A one-dimensional cluster ABCD with contact forces

The real line holds one particle A of mass 2, one particle B of mass 3, one particle C of mass 1 and one particle D of mass 1. H = Σpᵢ²/2mᵢ + Σgᵢⱼδ(xᵢ − xⱼ) over six pairs (ħ = 1), where g(AB) = 0, g(AC) = 1, g(AD) = −2, g(BC) = −4, g(BD) = −2 and g(CD) = −3. Is ABCD stable, and where is the bottom E of its spectrum?

Decimal bounds, including those on the margin of stability, are rounded outwards (lower ones down, upper ones up). Percentages come from the printed bounds.

A pair of reduced mass μ has the cusp exp(−κ|x|), with κ = −μg: κ(AB) = 0 × 6/5 = 0, κ(AC) = −1 × 2/3 = −2/3, κ(AD) = 2 × 2/3 = 4/3, κ(BC) = 4 × 3/4 = 3, κ(BD) = 2 × 3/4 = 3/2 and κ(CD) = 3 × 1/2 = 3/2. So AD is bound at −½ × 4/3 × 2 = −4/3, BC is bound at −½ × 3 × 4 = −6, BD is bound at −½ × 3/2 × 2 = −3/2 and CD is bound at −½ × 3/2 × 3 = −9/4.

Hall–Post: the internal kinetic energy is the sum of the pairs' relative ones with weights (mᵢ + mⱼ)/7, and each weight divides that pair's energy. Dropping the AC repulsion leaves E ≥ −(4/3)/(3/7) − 6/(4/7) − (3/2)/(4/7) − (9/4)/(2/7) = −217/9 ≥ −24.1112.

Barta: E is at least the least Hψ/ψ of any positive ψ. The product ψ of the six cusps cancels every δ, and decays in each gap at the rate a = Σκ of the pairs spanning it. With vᵢ = −∂ᵢ ln ψ/mᵢ, the twelve orderings up to reflection have
ordering | a | v | Hψ/ψ = −Σ½mv² | probability, rounded to sum to 1
ABCD | 2/3, 31/6, 13/3 | −1/3, −3/2, 5/6, 13/3 | −119/9 | 0.1017
ABDC | 2/3, 31/6, 23/6 | −1/3, −3/2, 4/3, 23/6 | −211/18 | 0.1149
ACBD | 2/3, 35/6, 13/3 | −1/3, −31/6, 1/2, 13/3 | −209/9 | 0.0900
ACDB | 2/3, 35/6, 9/2 | −1/3, −31/6, 4/3, 3/2 | −319/18 | 0.0867
ADBC | 2/3, 7/3, 23/6 | −1/3, −5/3, −1/2, 23/6 | −83/9 | 0.2545
ADCB | 2/3, 7/3, 9/2 | −1/3, −5/3, −13/6, 3/2 | −65/9 | 0.2168
BACD | 9/2, 31/6, 13/3 | −3/2, −1/3, 5/6, 13/3 | −119/9 | 0.0151
BADC | 9/2, 31/6, 23/6 | −3/2, −1/3, 4/3, 23/6 | −211/18 | 0.0170
BCAD | 9/2, 7/3, 13/3 | −3/2, 13/6, −1, 13/3 | −145/9 | 0.0333
BDAC | 9/2, 35/6, 23/6 | −3/2, −4/3, 1, 23/6 | −227/18 | 0.0151
CABD | 23/6, 35/6, 13/3 | −23/6, −1, 1/2, 13/3 | −163/9 | 0.0157
CBAD | 23/6, 7/3, 13/3 | −23/6, 1/2, −1, 13/3 | −163/9 | 0.0392
The least value, in ACBD, proves E ≥ −209/9 ≥ −23.2223. The probabilities go as 1/Πa, and averaging with their unrounded values gives E ≤ −127763/10344 ≤ −12.3514.

The v need not be a gradient. Squaring ∂ᵢ + mᵢvᵢ proves E ≥ −max Σ½mv² whenever the separation speeds of two neighbours, before and after their exchange, add up to at least −2g: 0 for AB, −2 for AC, 4 for AD, 8 for BC, 4 for BD and 6 for CD. The optimum rounds to this, with v reversed and negated in mirror images.
ordering | v | Σ½mv²
ABCD | −0.39, −1.66, 1.74, 4 | 13.7993
ABDC | −0.39, −1.48, 0.75, 4.49 | 13.799
ACBD | −0.23, −4.12, 0.48, 3.13 | 13.78415
ACDB | −0.29, −4.45, 0.24, 1.59 | 13.8063
ADBC | −1.26, −1.85, −0.08, 4.58 | 13.79665
ADCB | −1.64, −2.39, −1.08, 2.26 | 13.79025
BACD | −1.62, −0.35, 1.39, 4.18 | 13.76135
BADC | −1.53, −0.44, 1.14, 4.35 | 13.816
BCAD | −1.32, 2.6, −1.14, 3.61 | 13.80925
BDAC | −1.8, −1, 1.42, 3.58 | 13.7846
CABD | −3.09, −1.2, 0.57, 3.77 | 13.80785
CBAD | −3.39, 0.69, −1.08, 3.51 | 13.78665
In ACBD, for instance, AC has −3.89 + 1.89 = −2 with CABD, CB has 4.6 + 3.4 = 8 with ABCD and BD has 2.65 + 1.35 = 4 with ACDB. Hence E ≥ −13.816.

For an upper bound, let the rate in a gap depend freely on the two groups that it separates: a = 1.4 for A–BCD, 5.2 for B–ACD, 4.2 for C–ABD, 3.9 for D–ABC, 5.4 for AB–CD, 5.7 for AC–BD and 3.5 for AD–BC.
ordering | probability | v | Σ½mv² | contacts Σga
ABCD | 0.1223 | −0.7, −4/3, 1.5, 3.9 | 11.89 | −21.6 − 11.7 = −33.3
ABDC | 0.1135 | −0.7, −4/3, 1.2, 4.2 | 12.70 | −10.8 − 12.6 = −23.4
ACBD | 0.1158 | −0.7, −4.3, 0.6, 3.9 | 17.88 | 1.4 − 22.8 − 7.8 = −29.2
ACDB | 0.0869 | −0.7, −4.3, 0.5, 26/15 | 14.37 | 1.4 − 17.1 − 10.4 = −26.1
ADBC | 0.1752 | −0.7, −2.1, −7/30, 4.2 | 11.60 | −2.8 − 7 − 16.8 = −26.6
ADCB | 0.1415 | −0.7, −2.1, −1.7, 26/15 | 8.647 | −2.8 − 10.5 − 20.8 = −34.1
BACD | 0.0329 | −26/15, −0.1, 1.5, 3.9 | 13.25 | 5.4 − 11.7 = −6.3
BADC | 0.0306 | −26/15, −0.1, 1.2, 4.2 | 14.06 | −10.8 − 12.6 = −23.4
BCAD | 0.0508 | −26/15, 1.7, −0.2, 3.9 | 13.60 | −20.8 + 3.5 − 7.8 = −25.1
BDAC | 0.0290 | −26/15, −0.5, 0.75, 4.2 | 14.01 | −10.4 − 11.4 + 4.2 = −17.6
CABD | 0.0386 | −4.2, −0.75, 0.6, 3.9 | 17.53 | 4.2 − 7.8 = −3.6
CBAD | 0.0629 | −4.2, 7/30, −0.2, 3.9 | 16.55 | −16.8 − 7.8 = −24.6
The unrounded entries give E ≤ −13.1083, and sums of 3, 8 and 24 such functions give −13.1792, −13.2562 and −13.2859 (0.79 s).

Against E ≤ −13.2859, relative gaps are 81% for Hall–Post, 75% for Barta and 3.8% for the unrounded v, whose bound is −13.7955 (20 ms). Dropping the AC repulsion lowers that to −14.638. Uncertified, the optimum's multipliers (and the trial state) give probability 0.137 (0.163) to ADBC, 0.160 (0.130) to ACBD and 0.093 (0.129) to ADCB, the trial state's three likeliest orderings, while ⟨δ⟩ is 0.64 (0.99) for AB, 0.49 (0.84) for AC, 1.51 (1.29) for AD, 3.39 (3.35) for BC, 2.38 (2.41) for BD and 2.25 (2.21) for CD.

The same bound on the fragments gives thresholds of at least −12.5357 for A + BCD, −22/3 for AD + BC, at least −6.0001 for D + ABC, at least −3.4106 for B + ACD, at least −3.3182 for C + ABD, −9/4 for AB + CD and −3/2 for AC + BD. So ABCD is stable, by at least 0.7502, or about 5.6% of |E|.